An electron in a layer with an electric field: Temple and Lehmann bounds

In effective atomic units, H = −½ d²/dz² + 0.005z acts in the 1D continuum region 0 < z < 10, with ψ = 0 on both walls. The electric force is 0.005, towards the left wall. Enclose E, the second level.

Bounds, including intermediate ones, are rounded outwards (lower ones down, upper ones up). Gaps and percentages come from the printed numbers.

If E < ρ ≤ E₃, the third level, then (H − E)(H − ρ) ≥ 0. That gives Temple's E ≥ ⟨H⟩ − variance/(ρ − ⟨H⟩) whenever ⟨H⟩ < ρ. Since 0.005z ≥ 0, and the third level without it is at least 0.4441, E₃ ≥ 0.4441. Rounding down, take ρ = 0.44.

Put z = 10x and write ψ = f(x). On 0 < x < 1,
  Hf = [−f″ + 10x f]/200.
The measure is dx, and f needs f(0) = 0 and f(1) = 0. The first four basis functions are
  f₁ = x − x²,  Hf₁ = 1/100 + (1/20)x² − (1/20)x³
  f₂ = x² − x³,  Hf₂ = −1/100 + (3/100)x + (1/20)x³ − (1/20)x⁴
  f₃ = x³ − x⁴,  Hf₃ = −(3/100)x + (3/50)x² + (1/20)x⁴ − (1/20)x⁵
  f₄ = x⁴ − x⁵,  Hf₄ = −(3/50)x² + (1/10)x³ + (1/20)x⁵ − (1/20)x⁶
i, j | ⟨fᵢ, fⱼ⟩ | ⟨fᵢ, Hfⱼ⟩ | ⟨Hfᵢ, Hfⱼ⟩
1, 1 | 1/30 | 1/400 | 29/140000
1, 2 | 1/60 | 11/8400 | 69/560000
2, 2 | 1/105 | 27/28000 | 403/2520000
1, 3 | 1/105 | 67/84000 | 4/39375
2, 3 | 1/168 | 11/15750 | 743/5040000
3, 3 | 1/252 | 143/252000 | 11141/69300000
1, 4 | 1/168 | 67/126000 | 443/5040000
2, 4 | 1/252 | 131/252000 | 7639/55440000
3, 4 | 1/360 | 127/277200 | 45611/277200000
4, 4 | 1/495 | 109/277200 | 80749/450450000

The 2×2 secular equation 28000ε² − 8680ε + 491 = 0 has roots 0.074444 and 0.23556 (rounded up), so E ≤ 0.23556. Lehmann's vector, which maximizes the Temple bound, is near
  f = 7f₁ − 15f₂ = 7x − 22x² + 15x³,
  Hf = 11/50 − (9/20)x + (7/20)x² − (11/10)x³ + (3/4)x⁴,
with ⟨H⟩ = 1083/4640 ≈ 0.23341 and variance 0.018867. Subtracting 0.018867/0.20659 ≈ 0.09133 gives E ≥ 0.1420.
The 3×3 secular equation ε³ − 0.845000ε² + 0.182967ε − 0.00930575 ≈ 0 has roots 0.073842, 0.23509 and 0.53608 (rounded up), so E ≤ 0.23509. Lehmann's vector is near
  f = 3f₁ − 7f₂ + f₃ = 3x − 10x² + 8x³ − x⁴,
  Hf = 1/10 − (6/25)x + (21/100)x² − ½x³ + (2/5)x⁴ − (1/20)x⁵,
with ⟨H⟩ = 1301/5600 ≈ 0.23232 and variance 0.018742. Subtracting 0.018742/0.20768 ≈ 0.09024 gives E ≥ 0.1420.
The 4×4 secular equation ε⁴ − 1.86000ε³ + 1.03061ε² − 0.188962ε + 0.00905024 ≈ 0 has roots 0.073801, 0.22276, 0.53563 and 1.0279 (rounded up), so E ≤ 0.22276. Lehmann's vector is near
  f = 3f₁ + 4f₂ − 31f₃ + 21f₄ = 3x + x² − 35x³ + 52x⁴ − 21x⁵,
  Hf = −1/100 + (21/20)x − (297/100)x² + (43/20)x³ − (7/4)x⁴ + (13/5)x⁵ − (21/20)x⁶,
with ⟨H⟩ = 67499/302600 ≈ 0.22306 and variance 3.011e-4. Subtracting 3.011e-4/0.2169 ≈ 0.00139 gives E ≥ 0.22167.

More polynomials close the gap, which is given relative to Δ = E₃ − E ≈ 0.247:
functions | Ritz upper | Temple with Ritz's vector | Lehmann lower | gap/Δ | seconds
2 | 0.236 | 0.142 | 0.142 | 0.38 | 0.003
3 | 0.236 | 0.142 | 0.143 | 0.38 | 0.003
4 | 0.2228 | 0.2194 | 0.2217 | 0.0045 | 0.004
5 | 0.22267 | 0.22019 | 0.22181 | 0.0035 | 0.006
7 | 0.2225549 | 0.2225424 | 0.2225506 | 1.7e-5 | 0.009
9 | 0.2225546218 | 0.2225546080 | 0.2225546175 | 1.7e-8 | 0.02

The lower bound that each floor gives, with four functions (the last is min Hψ/ψ for a polynomial with two nodes):
floor | ρ | Lehmann
potential's minimum | 0.4441 | 0.22175
local energy | 0.469 | 0.22190
At ρ = 0.44, raising the lower bound from 0.2217 to 0.2225546175 closes 78% of the 4-function gap.

Local-energy bounds on the same level with ∂ψ/∂z = −σψ at z = 10:
σ | lower | upper
0 | 0.13775 | 0.13776
0.1 | 0.14820 | 0.14821
1 | 0.19309 | 0.19310
∞ (ψ = 0) | 0.22255 | 0.22256